Two fermions and an impurity in a one-dimensional trap

Two identical fermions A of mass 1 and an atom B of mass 4 move on a continuous line, each in a harmonic trap with ħ = ω = 1. Pairs repel by gδ(x − x′), with g(AB) = 0.5. E is the lowest level of even parity of the internal motion, without the centre of mass's ½.

Bounds are rounded outwards (lower ones down, upper ones up). Gaps come from the printed numbers.

In mass-scaled coordinates this is a plane oscillator, where a pair of reduced mass μ makes a δ line of strength γ = g√μ: 0.5√(4/5) = 0.44721 for AB. Each ordering fills a wedge of angle φ, with cos²φ = (1/2) × (4/5)/1² = 2/5 (50.768°) for AAB and cos²φ = (4/5) × (4/5)/4² = 1/25 (78.463°) for ABA. Free levels are 3, 5, 5, 7, 7, 7, 9, 9, …, and hard cores on all three pairs give 1 + 180°/50.768° in AAB, so 3 ≤ E ≤ 4.546.

In the free state with (1, 1) quanta along and across AA, √π V = 2 × 0.44721 × 18/25 ≈ 0.644, so first order estimates 3 + 0.644/√π = 3.363.

Weinstein weakens each line by letting it act on only n Hermite modes. With G their free resolvent, each negative eigenvalue of 1/γ + G(ε) is a level lifted above ε. Take ε = 3.1 and the mode exp(−x²/2), which leaves 2.6 for the motion across. On one line G = Γ(−1.05)/2Γ(−0.55) = −2.7452. Between lines √π G = Σⱼ C(2j, j) 4⁻ʲ cos²ʲφ/(2j + 1 − ε):
AB and the other AB: −1/2.1 − (1/50)/0.1 + (3/5000)/1.9 + 2.00×10⁻⁵/3.9 + 7.00×10⁻⁷/5.9 + …, so the whole series gives G = −0.3813.
On the normalized difference of the AB modes, 1/γ + G = 2.2361 − 2.7452 + 0.3813 ≈ −0.13. Of one free level under 3.1, none can stay, so E ≥ 3.1. At 3.15, 0.779 lifts zero of one, too few.

Rayleigh–Ritz with polynomials in each wedge's polar coordinates gives upper bounds. Gaps are relative to the shift from 3, about 0.318.
n | trial functions | lower | upper | gap | time
1 | 3 | 3.10 | 3.98 | 277% | 30 ms
2 | 10 | 3.3173 | 3.3221 | 1.5% | 30 ms
4 | 36 | 3.3175219 | 3.3175260 | 0.0013% | 30 ms
8 | 78 | 3.31752463 | 3.31752478 | 4.7×10⁻⁵% | 30 ms
So 3.31752463 ≤ E ≤ 3.31752478.

The same methods enclose the other low levels of this symmetry.
level | free | bounds (lower at n = 8) | all cores hard
second | 5 | [5.039606, 5.039607] | 1 + 360°/78.463° ≈ 5.588 in ABA
third | 5 | [5.293123, 5.293125] | 3 + 180°/50.768° ≈ 6.546 in AAB
fourth | 7 | [7.034056, 7.034057] | 3 + 360°/78.463° ≈ 7.588 in ABA
fifth | 7 | [7.146070, 7.146071] | 1 + 360°/50.768° ≈ 8.091 in AAB
sixth | 7 | [7.277511, 7.277513] | 5 + 180°/50.768° ≈ 8.546 in AAB

Scaling all couplings:
g(AB) | lower at n = 16 | upper
0.05 | 3.0358430 | 3.0358431
0.25 | 3.1697723 | 3.1697724
1 | 3.5571116 | 3.5571117
5 | 4.2448010 | 4.2448014